Choosing N-representability conditions beyond P, Q and G: 10 electrons in 8 orbitals of diazomethane with its C–H4 and C–H5 bonds stretched to 2.00 Å

Diazomethane (CH₂N₂, SMILES C=[N+]=[N-], with its heavy atoms numbered from the left), with its C–H4 and C–H5 bonds stretched from 1.07 to 2.00 Å. Bond lengths in Å: C–N2 1.25; N2–N3 1.13. We keep 10 electrons in 8 localized RHF/cc-pVDZ orbitals, and freeze the other 12. Filled in the mean field: 1 = sp(N3), 2 = σ(H4–C–H5), 3 = σ′(H4–C–H5), 4 = π(N2–N3), 5 = π(C–N2). Empty: 6 = π*(C–N2–N3), 7 = σ*(C–H4), 8 = σ*(C–H5).

H = Σ h_pq E_pq + ½ Σ (pq|rs)(E_pq E_rs − δ_qr E_ps), where E_pq = a_p†a_q + b_p†b_q, and a and b annihilate up and down electrons. Our bounds are for this finite model, defined by these rounded integrals, with h_pq = h_qp, (pq|rs) = (qp|rs) = (rs|pq) and all others zero. Repulsion integrals under 15 were replaced by their mean field. All energies are in millihartree.
h11 = −3686, h22 = −3154, h33 = −2621, h44 = −3573, h55 = −3426, h66 = −3195, h77 = −2647, h88 = −2647, h12 = −8, h27 = −308, h28 = −308, h37 = −370, h38 = 370, h45 = −103, h46 = −39, h56 = 83, h78 = 190
(11|11) = 769, (11|22) = 159, (11|33) = 163, (11|44) = 562, (11|55) = 245, (11|66) = 379, (11|77) = 160, (11|88) = 160, (22|22) = 486, (22|33) = 352, (22|44) = 207, (22|55) = 378, (22|66) = 332, (22|77) = 408, (22|88) = 408, (33|33) = 338, (33|44) = 193, (33|55) = 286, (33|66) = 258, (33|77) = 355, (33|88) = 355, (44|44) = 580, (44|55) = 329, (44|66) = 440, (44|77) = 203, (44|88) = 203, (55|55) = 512, (55|66) = 469, (55|77) = 342, (55|88) = 342, (66|66) = 503, (66|77) = 304, (66|88) = 304, (77|77) = 502, (77|88) = 304, (88|88) = 502
(14|14) = 72, (16|16) = 34, (23|23) = 85, (25|25) = 34, (26|26) = 30, (27|27) = 76, (28|28) = 76, (37|37) = 103, (38|38) = 103, (45|45) = 31, (46|46) = 112, (56|56) = 126, (78|78) = 32
(11|37) = 22, (11|38) = −22, (11|46) = 164, (11|56) = −72, (11|78) = −19, (22|27) = 78, (22|28) = 78, (22|37) = 56, (22|38) = −56, (22|45) = −36, (22|46) = −71, (22|56) = 94, (22|78) = −29, (33|45) = −15, (33|46) = −38, (33|56) = 41, (44|27) = 23, (44|28) = 23, (44|37) = 33, (44|38) = −33, (44|45) = 39, (44|46) = 102, (44|56) = −88, (44|78) = −29, (55|27) = 68, (55|28) = 68, (55|37) = 74, (55|38) = −74, (55|46) = −93, (55|78) = −59, (66|27) = 58, (66|28) = 58, (66|37) = 62, (66|38) = −62, (66|45) = 33, (66|46) = −35, (66|56) = −58, (66|78) = −50, (77|23) = 84, (77|27) = 33, (77|28) = 29, (77|37) = −37, (77|38) = −86, (77|45) = −22, (77|46) = −59, (77|56) = 61, (77|78) = −19, (88|23) = −84, (88|27) = 29, (88|28) = 33, (88|37) = 86, (88|38) = 37, (88|45) = −22, (88|46) = −59, (88|56) = 61, (88|78) = −19
(14|16) = 48, (23|37) = −48, (23|38) = −48, (25|26) = 31, (27|28) = 22, (27|37) = 60, (27|38) = −21, (27|46) = −19, (27|56) = 28, (27|78) = −25, (28|37) = 21, (28|38) = −60, (28|46) = −19, (28|56) = 28, (28|78) = −25, (37|46) = −16, (37|56) = 18, (37|78) = −36, (38|46) = 16, (38|56) = −18, (38|78) = 36, (45|56) = −59

How cheaply can we bound the energy E of the lowest singlet to within 1? The variational 2-RDM (two-electron reduced density matrix) lower bound, or bootstrap, is a semidefinite program. Its unknowns are the one- and two-body moments (expectation values), and it minimizes ⟨H⟩ under conditions that the true state meets. The moments that it finds, the minimizer, need not be those of any state. They can be taken real, and averaged over spin rotations and the changes of orbitals' signs that leave H unchanged. We start with the sum rules ⟨N⟩ = 10, ⟨E_pq N⟩ = 10⟨E_pq⟩ and ⟨S²⟩ = 0, and with ⟨O†O⟩ ≥ 0 for every O that removes two electrons (the P condition), adds two (Q) or moves one (G). At each step we try further conditions, going on to larger ones, up to a limit, if none gains much. We shortlist them by their results, and from that list keep the cheapest that meets the target, or else the cheapest that gains at least three quarters as much as the best.

For orbital 1, say, n1 = E11, m1 = 2 − n1, S1 is its spin, and z1, s1 and d1 project on zero, single and double occupation. A configuration lists the number of electrons in each orbital. The upper bound comes from a trial state, here the lowest singlet eigenvector, at −19310.53. Its main configurations, with their weights rounded down, are 22222000 80.9%, 22022020 3.4%, 22022002 3.4%, 21122020 2.1%, 21122002 2.1%, 22022011 1.9%. Numbers are computed in floating point unless they are called proved. Proved bounds are rounded outwards. Unproved energies and gains can be off by 1 in their last digit, as we round them so that they add up. Working uses the printed numbers, an expectation value given without working uses the unrounded moments, and a 0 may be a small number rounded.

Step 1. P, Q and G give −19326.50, which leaves a gap of 15.97. We show a few of the moments, rounded, in units of 10⁻³. We mostly pick ones that differ a lot from the trial state's, or that a test below depends on.
moment | meaning | trial state | minimizer
m4 | holes in π(N2–N3) | 25 | 81
m5 | holes in π(C–N2) | 42 | 117
m4n6 | holes in π(N2–N3) times electrons in π*(C–N2–N3) | 47 | 91
m5n6 | holes in π(C–N2) times electrons in π*(C–N2–N3) | 78 | 129
m5n7 | holes in π(C–N2) times electrons in σ*(C–H4) | 10 | 115
E54 | an electron from π(N2–N3) to π(C–N2) | 17 | 68
E87 | an electron from σ*(C–H4) to σ*(C–H5) | 83 | 125
Against the trial state, the minimizer changes the terms of H that move no electrons by +47.3. Among the others, it saves most on moving an electron from π(N2–N3) to π(C–N2) (−17.4), then an electron from σ*(C–H4) to σ*(C–H5) (−7.1), then an electron from π(C–N2) to π*(C–N2–N3) (−6.0).
With K = n6 + n7 + n8 electrons excited, ⟨K(K − 1)⟩/⟨K⟩ would be 1 for double excitations alone. It is 1.19 in the trial state and 1.84 in the minimizer, whose excitations come in larger bunches.

To find the numbered tests, we scan thousands of simple inequalities at the minimizer, and pick a few that it breaks, favouring short ones with a large estimated gain.

(1) X = m4 + m5 − n6, or 4 less the electrons in π(N2–N3), π(C–N2) and π*(C–N2–N3), takes integer values, so X² ≥ X.
⟨X⟩ = ⟨m4 + m5 − n6⟩ = 81 + 117 − 89 = 109
⟨X²⟩ = ⟨m4 + m5 + n6 + 2 z4 + 2 z5 + 2 d6 + 2 m4m5 − 2 m4n6 − 2 m5n6⟩ = 81 + 117 + 89 + 2(17) + 2(24) + 2(41) + 2(10) − 2(91) − 2(129) = 31
⟨½X(X − 1)⟩ = ½(31) − ½(109) = −39, which is impossible. The trial state gives 1.6.

(2) An odd number of electrons in π(N2–N3), π(C–N2) and π*(C–N2–N3) leaves a net spin. With Y = m4 + m5 − n6 − 1 and T = S4 + S5 + S6, Y + 2Tz is odd, so its square is at least 1, and averaging over rotations gives 3Y² + 4T² ≥ 3.
⟨Y²⟩ = ⟨1 − m4 − m5 + 3 n6 + 2 z4 + 2 z5 + 2 d6 + 2 m4m5 − 2 m4n6 − 2 m5n6⟩ = 1000 − 81 − 117 + 3(89) + 2(17) + 2(24) + 2(41) + 2(10) − 2(91) − 2(129) = 813
⟨T²⟩ = ⟨¾ s4 + ¾ s5 + ¾ s6 + 2 S4·S5 + 2 S4·S6 + 2 S5·S6⟩ = ¾(48) + ¾(70) + ¾(6) + 2(1) + 2(−4) + 2(−6) = 75
⟨3Y² + 4T² − 3⟩ = 3(813) + 4(75) − 3000 = −261, which is impossible. The trial state gives 13.4.

Erdahl's T1 condition is ⟨O†O + OO†⟩ ≥ 0 for any sum O of products of three annihilators. The three-body terms cancel. T2 is like T1, but for products of a creator followed by two annihilators. T2′ extends T2 by letting each of its two squares add its own single annihilators, on any of the same orbitals, to O. Braces limit O to some orbitals. Three sets in braces give the orbitals for each of O's three factors. Doublet or quartet limits O to that spin. We can ask that a few orbitals have a positive reduced density matrix, with only the electron numbers and spins that the other orbitals can complete. Its higher moments are new unknowns, shared with any other condition on those orbitals. The Brillouin conditions are ⟨[H, E_pq]⟩ = 0, which holds in any eigenstate.
A condition's cost is its number of Lagrange multipliers: one for an equation or inequality, and r(r + 1)/2 for each spin block with r rows, which makes 6304 for P, Q and G. Its least eigenvalue is that of its matrix at the current minimizer, in the moments' units, with a row for each distinct product of operators. Its gain is the rise in the bound when we add it and solve again. A density matrix has a row for each allowed state. Higher moments are chosen to make the least eigenvalue as large as possible, even where kept conditions share them.
To search for good orbitals for a type of condition, we estimate the gains of many choices, solve with up to three of the most promising, and list the best. Other candidates may just take the orbitals of a numbered test. In all we solve with 13 conditions, and list 9.
condition | cost | least eigenvalue | gain
(1) alone | 1 | – | 2.97
Brillouin conditions | 28 | – | 0.00
(1) for every choice of orbitals | 56 | – | 2.97
T2 on {3,7,8}†{8}{3,7} | 99 | −12 | 0.78
density matrix of {4,5,6} | 105 | −1.4 | 4.77
T2′ on {7,8}†{2}{7,8} | 115 | −14 | 0.50
doublet T1 on {4,6}{2,4,5}{2,5,6} | 171 | −21 | 4.27
density matrices of all pairs | 420 | −2.4 | 0.63
T2 on {2,7,8} | 423 | −16 | 1.33
Nothing comes from the Brillouin conditions, since P, Q and G are the same in any orbitals, so that no rotation of the minimizer can lower its energy. We keep the density matrix of {4,5,6}, and the gap falls to 11.20.

Step 2. The unit is now 10⁻⁴.
moment | meaning | trial state | minimizer
m2n7 | holes in σ(H4–C–H5) times electrons in σ*(C–H4) | 913 | 1227
m2n8 | holes in σ(H4–C–H5) times electrons in σ*(C–H5) | 913 | 1227
m3n6 | holes in σ′(H4–C–H5) times electrons in π*(C–N2–N3) | 193 | 908
n6n7 | electrons in π*(C–N2–N3) times electrons in σ*(C–H4) | 153 | 837
E54 | an electron from π(N2–N3) to π(C–N2) | 175 | 272
⟨K(K − 1)⟩/⟨K⟩ is 1.87, against 1.19 in the trial state.

(3) An odd number of electrons in σ(H4–C–H5), σ*(C–H4) and σ*(C–H5) leaves a net spin. With Y = m2 − n7 − n8 + 1 and T = S2 + S7 + S8, Y + 2Tz is odd, so 3Y² + 4T² ≥ 3.
⟨Y²⟩ = ⟨1 + 3 m2 − n7 − n8 + 2 z2 + 2 d7 + 2 d8 − 2 m2n7 − 2 m2n8 + 2 n7n8⟩ = 10000 + 3(972) − 1849 − 1849 + 2(296) + 2(773) + 2(773) − 2(1227) − 2(1227) + 2(678) = 9350
⟨T²⟩ = ⟨¾ s2 + ¾ s7 + ¾ s8 + 2 S2·S7 + 2 S2·S8 + 2 S7·S8⟩ = ¾(380) + ¾(303) + ¾(303) + 2(−43) + 2(−43) + 2(−138) = 291.5
⟨3Y² + 4T² − 3⟩ = 3(9350) + 4(291.5) − 30000 = −784, which is impossible. The trial state gives 66.

We solve with 12 conditions, and list 7.
condition | cost | least eigenvalue | gain
T2 on {7,8} | 39 | −43 | 0.16
(3) for every choice of orbitals | 56 | – | 0.10
density matrix of {2,5,6} | 105 | −9.4 | 1.28
doublet T1 on {4,6}{2,4,5}{2,5,6} | 171 | −39 | 0.23
T2 on {7,8}†{7,8}{2,3,5} | 378 | −132 | 0.97
T2′ on {2,7,8}†{2,8}{7,8} | 423 | −115 | 0.94
doublet T1 on {2,3,7}{3,5,8}{3,7,8} | 465 | −106 | 1.92
The last addition has cut the gain of doublet T1 on {4,6}{2,4,5}{2,5,6} from 4.27 to 0.23. We keep doublet T1 on {2,3,7}{3,5,8}{3,7,8}, and the gap falls to 9.28.

Step 3.
moment | meaning | trial state | minimizer
m2n7 | holes in σ(H4–C–H5) times electrons in σ*(C–H4) | 913 | 1127
m2n8 | holes in σ(H4–C–H5) times electrons in σ*(C–H5) | 913 | 1107
m5n8 | holes in π(C–N2) times electrons in σ*(C–H5) | 100 | 679
n6n8 | electrons in π*(C–N2–N3) times electrons in σ*(C–H5) | 153 | 775
E54 | an electron from π(N2–N3) to π(C–N2) | 175 | 279
⟨K(K − 1)⟩/⟨K⟩ is 1.73, against 1.19 in the trial state.

(4) An odd number of electrons in σ(H4–C–H5), σ*(C–H4) and σ*(C–H5) leaves a net spin. With Y = m2 − n7 − n8 + 1 and T = 2 S1 − S2 − S7 − S8, Y + 2Tz is odd, so 3Y² + 4T² ≥ 3.
⟨Y²⟩ = ⟨1 + 3 m2 − n7 − n8 + 2 z2 + 2 d7 + 2 d8 − 2 m2n7 − 2 m2n8 + 2 n7n8⟩ = 10000 + 3(948) − 1837 − 1844 + 2(248) + 2(738) + 2(760) − 2(1127) − 2(1107) + 2(562) = 9311
⟨T²⟩ = ⟨3 s1 + ¾ s2 + ¾ s7 + ¾ s8 − 4 S1·S2 − 4 S1·S7 − 4 S1·S8 + 2 S2·S7 + 2 S2·S8 + 2 S7·S8⟩ = 3(0) + ¾(452) + ¾(361) + ¾(324) − 4(0) − 4(0) − 4(0) + 2(−62) + 2(−57) + 2(−133) ≈ 349
⟨3Y² + 4T² − 3⟩ = 3(9311) + 4(349) − 30000 = −671, which is impossible. The trial state gives 67.

We solve with 20 conditions, and list 11.
condition | cost | least eigenvalue | gain
(4) alone | 1 | – | 0.11
T2 on {2,3,8}†{2}{7,8} | 99 | −39 | 0.19
density matrix of {2,5,6} | 105 | −8.3 | 1.11
doublet T1 on {5,6}{2,3,8}{2,7,8} | 406 | −101 | 1.00
density matrices of all pairs | 420 | −4.2 | 0.00
T2 on {2,5,6} | 423 | −86 | 0.40
T2′ on {2,5,6}†{5,6}{2,5,6} | 510 | −111 | 0.53
T1 on {2,3,5,7,8} | 875 | −71 | 1.23
density matrix of {2,4,5,6} | 902 | −2.8 | 3.29
T2′ on {2,5,6}†{5,6}{2,4,5,6} | 1110 | −121 | 0.89
T1 on {2,3,8}{2,7,8}{3,5,6,7,8} | 1312 | −101 | 1.88
We keep the density matrix of {2,4,5,6}, and the gap falls to 5.99.

Step 4.
moment | meaning | trial state | minimizer
m3m5 | holes in σ′(H4–C–H5) times holes in π(C–N2) | 130 | 568
m3n6 | holes in σ′(H4–C–H5) times electrons in π*(C–N2–N3) | 193 | 643
m5n7 | holes in π(C–N2) times electrons in σ*(C–H4) | 100 | 413
E54 | an electron from π(N2–N3) to π(C–N2) | 175 | 261
E72² | a pair from σ(H4–C–H5) to σ*(C–H4) | −1577 | −1896
Against the trial state, the minimizer changes the terms of H that move no electrons by +13.0. Among the others, it saves most on moving an electron from π(N2–N3) to π(C–N2) (−2.8), then a pair from σ(H4–C–H5) to σ*(C–H4) (−2.4), then two electrons from σ(H4–C–H5) and π(C–N2) to π*(C–N2–N3) and σ*(C–H5) (−2.1).
⟨K(K − 1)⟩/⟨K⟩ is 1.47, against 1.19 in the trial state.

We solve with 19 conditions, and list 12.
condition | cost | least eigenvalue | gain
Brillouin conditions | 28 | – | 0.00
density matrix of {2,7,8} | 105 | −2.4 | 0.39
doublet T1 on {2,3,7,8} | 210 | −53 | 0.77
T2 on {3,7,8}†{2,7}{7,8} | 276 | −48 | 0.22
T2′ on {7,8}†{2,3}{7,8} | 336 | −45 | 0.15
density matrices of all pairs | 420 | −0.96 | 0.00
T2 on {3,7,8} | 423 | −46 | 0.14
density matrix of {2,3,7,8} | 902 | −1.6 | 2.04
T1 on {2,3,8}{2,7,8}{3,5,6,7,8} | 1312 | −53 | 1.12
quartet T2 on {2,3,7,8}†{2,5,6,7,8}{3,5,6,7,8} | 1830 | −68 | 1.13
T2 on {2,3,7,8} | 2380 | −68 | 1.20
T1 on {2,3,4,5,7,8} | 2695 | −54 | 1.06
We keep the density matrix of {2,3,7,8}, and the gap falls to 3.95.

Step 5. The unit is now 10⁻⁵.
moment | meaning | trial state | minimizer
z1 | sp(N3) empty | 22 | 79
m3m5 | holes in σ′(H4–C–H5) times holes in π(C–N2) | 1299 | 4836
m3n6 | holes in σ′(H4–C–H5) times electrons in π*(C–N2–N3) | 1932 | 5358
S1·S2 | spin correlation of sp(N3) and σ(H4–C–H5) | 0 | 26
E82E65 | electrons from σ(H4–C–H5) to σ*(C–H5) and from π(C–N2) to π*(C–N2–N3) | −7226 | −9866

(5) The spin of σ(H4–C–H5) can couple to sp(N3) only while that holds one electron, and S1·S2 is −¾ in a singlet and ¼ in a triplet. So S1·S2 ≤ ¼ s1.
⟨¼ s1 − S1·S2⟩ = ¼(5) − 26 = −24.75, which is impossible. The trial state gives 0.3.

We solve with 21 conditions, and list 12. From a long list like this one we also drop some at random, but never the best of all.
condition | cost | least eigenvalue | gain
(5) alone | 1 | – | 0.01
(5) for every choice of orbitals | 56 | – | 0.01
T2 on {1,2,3} | 423 | −36 | 0.01
doublet T1 on {2,7,8}{4,5,6}{2,3,7,8} | 1035 | −441 | 0.30
T2 on {2,3,7,8} | 2380 | 2.3 | 0.00
doublet T1 on {2,5,7}{2,3,5,7,8}{3,4,5,6,8} | 3081 | −492 | 0.25
T1 on {2,3,4,5,6,7,8} | 6958 | −598 | 0.55
T2 on {2,3,5,7,8}†{2,3,7,8}{3,5,7,8} | 7945 | −825 | 0.41
all of T1 | 15792 | −601 | 0.67
T2 on {2,3,5,6,7,8}†{2,3,7,8}{2,3,5,6,8} | 20961 | −956 | 0.71
T2 on {2,4,5,6,7,8} | 27531 | −898 | 0.76
T2′ on {2,3,4,5,6,7,8}†{2,5,6,7,8}{3,5,6,7,8} | 37443 | −1783 | 2.30
We keep T2′ on {2,3,4,5,6,7,8}†{2,5,6,7,8}{3,5,6,7,8}, and the gap falls to 1.65.

In one more step we solve with 6 conditions, but the one that we would keep narrows the gap by only 2%. We stop without it.

These five additions cost 39817, and fall short of the target. Leaving out each addition in turn would lose 0.00, 0.00, 0.20, 0.42 and 2.30. For comparison, P, Q and G would leave 5.78 with all of T1 at a cost of 15792, or 0.76 with all of T2′ at a cost of 164856.

For the conditions that we kept, the Lagrange multipliers write H as a constant plus terms with nonnegative expectation values (a sum-of-squares certificate, too long to print). Rounding them and the trial state, checking in exact arithmetic and rounding the result outwards proves −19312.19 ≤ E ≤ −19310.53.
Evaluating the certificate in the trial state shows where the remaining gap is, rounded so as to add up: 0.01 in P, 0.09 in Q, 0.56 in G, 0.17 in the density matrix of {2,4,5,6}, 0.11 in the density matrix of {2,3,7,8} and 0.71 in T2′ on {2,3,4,5,6,7,8}†{2,5,6,7,8}{3,5,6,7,8}. The other conditions have under 0.01 each.